Handy–Bessis bounds for a superconducting island with Josephson energy −25 cos φ + 25 cos 3φ

A superconducting island has H = 4n² + V in units of its charging energy e²/2C, with V = −25 cos φ + 25 cos 3φ. The phase φ has period 2π, and n = −i d/dφ counts Cooper pairs, with no cut-off. V has local minima of −38.5 at φ ≈ ±0.955; a local minimum of 0 at φ = π; a local maximum of 0 at φ = 0; local maxima of 38.5 at φ ≈ ±2.19. Bound the lowest level, E₀.

Bounds, including derived ones, are rounded outwards (lower ones down, upper ones up). Widths come from the printed numbers.

The lowest state has no node, so cₜ = ∫ψ cos tφ dφ are the moments of a positive measure. For a test function h, (H − E)h = R with
  R = −4h″ + (−25 cos φ + 25 cos 3φ − E)h.
At E = E₀, ∫Rψ dφ = 0. Taking h = cos tφ gives
  12.5cₜ₊₃ − 12.5cₜ₊₁ + [4t² − E]cₜ − 12.5cₜ₋₁ + 12.5cₜ₋₃ = 0
With c₀ = 1, in terms of E, c₁ and c₂,
  c₃ = 0.04E + c₁
  c₄ = 1 − 0.32c₁ + 0.08Ec₁
  c₅ = 0.04E + c₁ − 1.28c₂ + 0.08Ec₂
  c₆ = (−72E + 2E² − 2000c₁ + 100Ec₁ + 625c₂)/625
  c₇ = (−3200 + 100E + 1649c₁ − 272Ec₁ + 4E²c₁ − 800c₂ + 50Ec₂)/625

Their Toeplitz matrix must be positive. Where that fails, some h has R > 0, which the integral above forbids at E₀. At E = −27,
  h = 2.2 − cos φ + cos 2φ − cos 3φ
  h″ = cos φ − 4 cos 2φ + 9 cos 3φ
  R = 59.4 − 86 cos φ + 55.5 cos 2φ − 20.5 cos 3φ + 12.5 cos 5φ − 12.5 cos 6φ
R is positive, with minimum 1.1 at φ ≈ ±0.938. As h > 0 too, the local energy E + R/h exceeds E, and E₀ > −27 (Barta).
At E = −21.3,
  h = 81.3 + 71 cos φ − 6 cos 2φ − 45 cos 3φ − 15 cos 4φ − 2 cos 5φ + 4 cos 6φ + cos 7φ
  h″ = −71 cos φ + 24 cos 2φ + 405 cos 3φ + 240 cos 4φ + 50 cos 5φ − 144 cos 6φ − 49 cos 7φ
  R = 281.69 − 423.7 cos φ + 313.7 cos 2φ − 233.5 cos 3φ + 208 cos 4φ − 180.1 cos 5φ + 111.2 cos 6φ − 20.2 cos 7φ − 37.5 cos 8φ + 50 cos 9φ + 12.5 cos 10φ
R is positive, with minimum 5.6 at φ ≈ ±0.969. Also h > 0, so E₀ > −21.3.
At E = −16,
  h = −54 − 90 cos φ + 20 cos 2φ + 30 cos 3φ + 20 cos 4φ − cos 5φ
  h″ = 90 cos φ − 80 cos 2φ − 270 cos 3φ − 320 cos 4φ + 25 cos 5φ
  R = 636 − 200 cos φ + 252.5 cos 2φ − 290 cos 3φ + 112.5 cos 4φ − 116 cos 5φ + 387.5 cos 6φ + 250 cos 7φ − 12.5 cos 8φ
R is positive, with minimum 2.8 at φ ≈ ±0.470. Here h changes sign at φ ≈ ±2.06. Kept only where h < 0, so that hR < 0, the test function is a trial state of energy below E, so E₀ < −16.
At E = −20.5,
  h = −53.4 − 74 cos φ + 14 cos 2φ + 32 cos 3φ + 14 cos 4φ + cos 5φ − 3 cos 6φ − cos 7φ
  h″ = 74 cos φ − 56 cos 2φ − 288 cos 3φ − 224 cos 4φ − 25 cos 5φ + 108 cos 6φ + 49 cos 7φ
  R = 230.3 − 303 cos φ + 123.5 cos 2φ + 85.5 cos 3φ − 167 cos 4φ + 158 cos 5φ − 93.5 cos 6φ − 4 cos 7φ + 25 cos 8φ − 37.5 cos 9φ − 12.5 cos 10φ
R is positive, with minimum 2.4 at φ ≈ ±0.726. Here h changes sign at φ ≈ ±2.12, so E₀ < −20.5.
The table has the best bounds found as more moments are used, each with an exactly checked h. Diagonalization guides the search for E. The interval's width is relative to the first excitation energy, E₁ − E₀ ≈ 2.51.

moments up to | largest parity block | E₀ | width | seconds
harmonic 4 | 3 | [−37.2, 32.3] | 28 | 0.03
harmonic 6 | 4 | [−25.5, 0.1] | 10 | 0.03
harmonic 8 | 5 | [−24.1, −17.5] | 2.6 | 0.04
harmonic 10 | 6 | [−21.21, −20.59] | 0.25 | 0.04
harmonic 12 | 7 | [−20.950, −20.859] | 0.036 | 0.06
harmonic 14 | 8 | [−20.913, −20.898] | 0.0060 | 0.06
harmonic 16 | 9 | [−20.90548, −20.90514] | 1.4×10⁻⁴ | 0.07
harmonic 20 | 11 | [−20.9053157, −20.9053119] | 1.5×10⁻⁶ | 0.1

E₀ is concave in the coefficient of cos 3φ in V, with slope ⟨cos 3φ⟩. The same method gives E₀ ≥ −20.6464831 at 24.4 and E₀ ≥ −21.1706312 at 25.6. The chords to E₀ ≤ −20.9053119 at 25 put ⟨cos 3φ⟩ in [−0.443, −0.431], and diagonalization gives −0.437.

Let E* be the lowest level for V = −12.5 cos φ + 25 cos 3φ. With test functions h,
  R = −4h″ + (−12.5 cos φ + 25 cos 3φ − E)h
  12.5cₜ₊₃ − 6.25cₜ₊₁ + [4t² − E]cₜ − 6.25cₜ₋₁ + 12.5cₜ₋₃ = 0
  c₃ = 0.04E + 0.5c₁
  c₄ = 0.5 − 0.32c₁ + 0.08Ec₁ − 0.5c₂
  c₅ = 0.02E − 0.25c₁ − 1.28c₂ + 0.08Ec₂
At E = −14.1,
  h = 176.4 + 110 cos φ − 30 cos 2φ − 100 cos 3φ − 23 cos 4φ + 10 cos 6φ + cos 7φ
  h″ = −110 cos φ + 120 cos 2φ + 900 cos 3φ + 368 cos 4φ − 360 cos 6φ − 49 cos 7φ
  R = 549.74 − 689 cos φ + 409.5 cos 2φ − 143.75 cos 3φ + 216.2 cos 4φ − 293.75 cos 5φ + 324.75 cos 6φ − 139.9 cos 7φ − 6.25 cos 8φ + 125 cos 9φ + 12.5 cos 10φ
R is positive, with minimum 7.2 at φ ≈ ±1.60. Also h > 0, so E* > −14.1.
At E = −12.8,
  h = −118 − 206 cos φ + 80 cos 2φ + 80 cos 3φ + 34 cos 4φ − 2 cos 5φ − 10 cos 6φ − cos 7φ
  h″ = 206 cos φ − 320 cos 2φ − 720 cos 3φ − 544 cos 4φ + 50 cos 5φ + 360 cos 6φ + 49 cos 7φ
  R = 777.1 − 1060.8 cos φ + 491.5 cos 2φ + 116.5 cos 3φ − 463.8 cos 4φ + 624.4 cos 5φ − 549.25 cos 6φ + 278.7 cos 7φ − 18.75 cos 8φ − 125 cos 9φ − 12.5 cos 10φ
R is positive, with minimum 3.1 at φ ≈ ±1.28. Here h changes sign at φ ≈ ±2.10, so E* < −12.8.
Moments up to harmonic 20 put E* in [−13.4951985, −13.4951931], and E* − E₀ in [7.4101134, 7.4101226].